An off-centre donor in a parabolic well and a perpendicular magnetic field

The confinement has ω_z = 2, and B = 3 lies along z. In effective atomic units and without spin, H = ½(p + A)² + 2(z − 1)² − 1/r, with A = (−1.5y, 1.5x, 0). Enclose E, the lowest level with L_z = m = 0, in the 3D continuum.

Bounds, including intermediate ones, are rounded outwards (lower ones down, upper ones up). Gaps and percentages come from the printed numbers.

In this sector H = H₀ − 1/r with H₀ = ½p² + 1.125ρ² + 2z² − 4z + 2, where ρ² = x² + y². Its transverse frequency is 1.5. Its spectrum in the sector starts at E₀ = 1.5 + 0.5·2 = 2.5.

Dropping the harmonic terms leaves the Coulomb level n = 1, so E ≥ −1/2. By the diamagnetic inequality, 0.235(p + A)² − 1/r ≥ −0.5/0.47. The rest of H is at least 1.523, so E ≥ 0.459. Giving 0.26p² to the attraction puts its level n = 1 at −0.5/0.52. Then H₀ − 0.26p² starts at 2.5·√0.48 ≥ 1.732. Together, E ≥ 0.770. From above, the trial function e^(−λr) with nℓ = 1s has ⟨H⟩ = 0.5λ² − λ + 2 + 4.25/λ², and λ = 2 gives E ≤ 3.063.

To prove E ≥ ε, show that H − ε has no negative eigenvalue. For a share t of the kinetic energy, write H − ε = [t(p² + λ²)/2 − 1/r] + W. The bracket is diagonal in the Sturmians, which are Coulomb functions with the common exponent λ and ⟨1/r⟩ = 1. Its entries are tλn − 1, with n = radial nodes + ℓ + 1, so only the first few are negative. If W ≥ 0, then W ≥ WP(PWP)⁻¹PW for any projector P (Aronszajn), and with P on a few Sturmians that leaves a finite matrix. For one function φ, with w = ⟨s, Wφ⟩ on each Sturmian s, the determinant changes sign, so that one negative eigenvalue is lifted, if ⟨φ, Wφ⟩ + Σw²/(tλn − 1) < 0. Sturmians left out of a table have w = 0.

Take t = 0.27, λ = 2.5 and ε = 1.28. Then H₀ − 0.135p² starts at 2.5·√0.73 ≥ 2.1360. That is at least ε + tλ²/2 = 2.12375, so W ≥ 0. For the single Sturmian φ with nℓ = 1s,
  Wφ = [1.825/r − 2.405 + 1.125ρ² + 2z² − 4z]φ.
The table has each operator's element between s and φ at λ = 1. By scaling, w is their sum with the weights −2.405/2.5 = −0.962, 1.125/2.5³ = 0.072, 2/2.5³ = 0.128 and −4/2.5² = −0.64, plus 1.825 for s = φ.
s (nℓ) | overlap | ρ² | z² | z | w | tλn − 1 | w²/(tλn − 1)
1s | 1 | 2 | 1 | 0 | 1.135 | −0.325 | −3.964
2s | −√2/2 | −3√2 | −3√2/2 | 0 | 0.1032 | 0.35 | 0.03043
2p | 0 | 0 | 0 | √2 | −0.9051 | 0.35 | 2.341
3s | 0 | 2√3 | √3 | 0 | 0.4711 | 1.025 | 0.2165
3p | 0 | 0 | 0 | −√2/2 | 0.4525 | 1.025 | 0.1998
3d | 0 | −√6 | √6 | 0 | 0.1372 | 1.025 | 0.01836
4s | 0 | −1 | −1/2 | 0 | −0.1360 | 1.7 | 0.011
4d | 0 | 1 | −1 | 0 | −0.05600 | 1.7 | 0.0018
The last column and ⟨φ, Wφ⟩ = 1.135 add up to −0.010 < 0. That lifts the bracket's only negative entry, so E ≥ 1.28.

A mixture φ = Σ c·s does better, at t = 0.23, λ = 2.5 and ε = 1.38. Then H₀ − 0.115p² starts at 2.5·√0.77 ≥ 2.1937. That covers ε + tλ²/2 = 2.09875. With ⟨X⟩ for ⟨s, Xφ⟩ at λ = 2.5,
  w = ⟨s, Wφ⟩ = 1.925·n·c − 2.505⟨1⟩ + 1.125⟨ρ²⟩ + 2⟨z²⟩ − 4⟨z⟩.
s (nℓ) | c | ⟨1⟩ | ⟨ρ²⟩ | ⟨z²⟩ | ⟨z⟩ | w | tλn − 1 | w²/(tλn − 1)
1s | 20 | 8.8485 | 3.3746 | 1.6873 | 1.3576 | 18.075 | −0.425 | −768.72
2s | −3 | −8.0569 | −8.1186 | −4.0593 | −2.8800 | 2.9005 | 0.15 | 56.086
2p | 6 | 4.8000 | 2.3040 | 3.4560 | 5.9655 | −3.2820 | 0.15 | 71.810
3s | 0 | 1.4697 | 8.1965 | 4.0982 | 2.3515 | 4.3299 | 0.725 | 25.859
3p | 0 | −2.40000 | −3.45600 | −5.18400 | −4.18274 | 8.4870 | 0.725 | 99.351
3d | 0 | 0 | −4.7981 | 4.7981 | 3.3255 | −9.1037 | 0.725 | 114.31
4s | 0 | 0 | −3.7238 | −1.8619 | −0.67882 | −5.1978 | 1.3 | 20.782
4p | 0 | 0 | 2.1858 | 3.2786 | 0.75895 | 5.9804 | 1.3 | 27.512
4d | 0 | 0 | 2.90917 | −2.90917 | −1.35765 | 2.8851 | 1.3 | 6.4029
4f | 0 | 0 | −2.9144 | 2.9144 | 0 | 2.5501 | 1.3 | 5.0023
5s | 0 | 0 | 0.60716 | 0.30358 | 0 | 1.2902 | 1.875 | 0.888
5p | 0 | 0 | −0.51519 | −0.77279 | 0 | −2.1252 | 1.875 | 2.41
5d | 0 | 0 | −0.50798 | 0.50798 | 0 | 0.44448 | 1.875 | 0.105
5f | 0 | 0 | 1.03038 | −1.03038 | 0 | −0.90158 | 1.875 | 0.434
Here Σ cw = 333.1 and the last column sums to −337.8. Their total is negative, so E ≥ 1.38.

Now P takes all Sturmians with n ≤ N. The upper bound is Rayleigh–Ritz's in the same shells, with its own λ, and both are checked in interval arithmetic.
N | functions | λ | t | lower | upper | gap/binding | seconds, given λ
1 | 1 | 2.7 | 0.24 | 1.30 | 3.1 | 1.8 | 0.01
2 | 3 | 2.5 | 0.237 | 1.435 | 1.86 | 0.42 | 0.01
3 | 6 | 3.5 | 0.138 | 1.474 | 1.584 | 0.11 | 0.01
5 | 15 | 3.5 | 0.1362 | 1.4892 | 1.5001 | 0.011 | 0.02
7 | 28 | 3.5 | 0.136 | 1.49014 | 1.49095 | 8.0e-4 | 0.02
10 | 55 | 4 | 0.1087 | 1.490354 | 1.490440 | 8.5e-5 | 0.04
14 | 105 | 4 | 0.1087 | 1.4904101 | 1.49041179 | 1.7e-6 | 0.08
20 | 210 | 5 | 0.073 | 1.49041167973 | 1.49041168035 | 6.1e-10 | 0.07
The binding energy obeys 1.00958831965 ≤ E₀ − E ≤ 1.00958832027, and relative gaps use its lower end. The earlier lower bounds fall short of the best upper one by 197% (free atom), 102% (diamagnetic inequality), 71% (shared kinetic energy), 21% (one-function projection) and 11% (mixture).

Keeping only the lowest angular momenta, at N = 10 and the same λ, with t searched afresh:
max ℓ | its weight in ψ at N = 20 (uncertified) | lower | upper
0 | 0.5805 | 1.19 | 2.9
1 | 0.3538 | 1.465 | 1.74
2 | 0.0616 | 1.4891 | 1.513
3 | 0.0040 | 1.49021 | 1.49091
4 | 4.3e-5 | 1.49022 | 1.490484

The best Ritz function's moments (uncertified), with the first trial's in brackets, are ⟨1/r⟩ ≈ 1.16 (2.00), ⟨ρ²⟩ ≈ 0.558 (0.500), ⟨z²⟩ ≈ 0.883 (0.250) and ⟨z⟩ ≈ 0.786 (0).

Other levels, bounded the same way:
sector | level | lower | upper | level − E ≥ | ≤
m = −1 | 1 | 1.7620 | 1.7621 | 0.2715 | 0.2717
m = −2 | 1 | 1.8760 | 1.8761 | 0.3855 | 0.3857
m = −3 | 1 | 1.9469 | 1.9471 | 0.4564 | 0.4567

The sector's lowest level of H + gz is concave in g, and its slope is the mean ⟨z⟩. So the chords between lower bounds at ±g and E ≤ 1.49041168035 enclose that mean.
g | lower at g | lower at −g | mean ≥ | ≤
1 | 2.14287233672 | 0.55779290720 | 0.65 | 0.94
0.1 | 1.56764783501 | 1.41034743367 | 0.772 | 0.801
0.01 | 1.49826193365 | 1.48253314213 | 0.7850 | 0.7879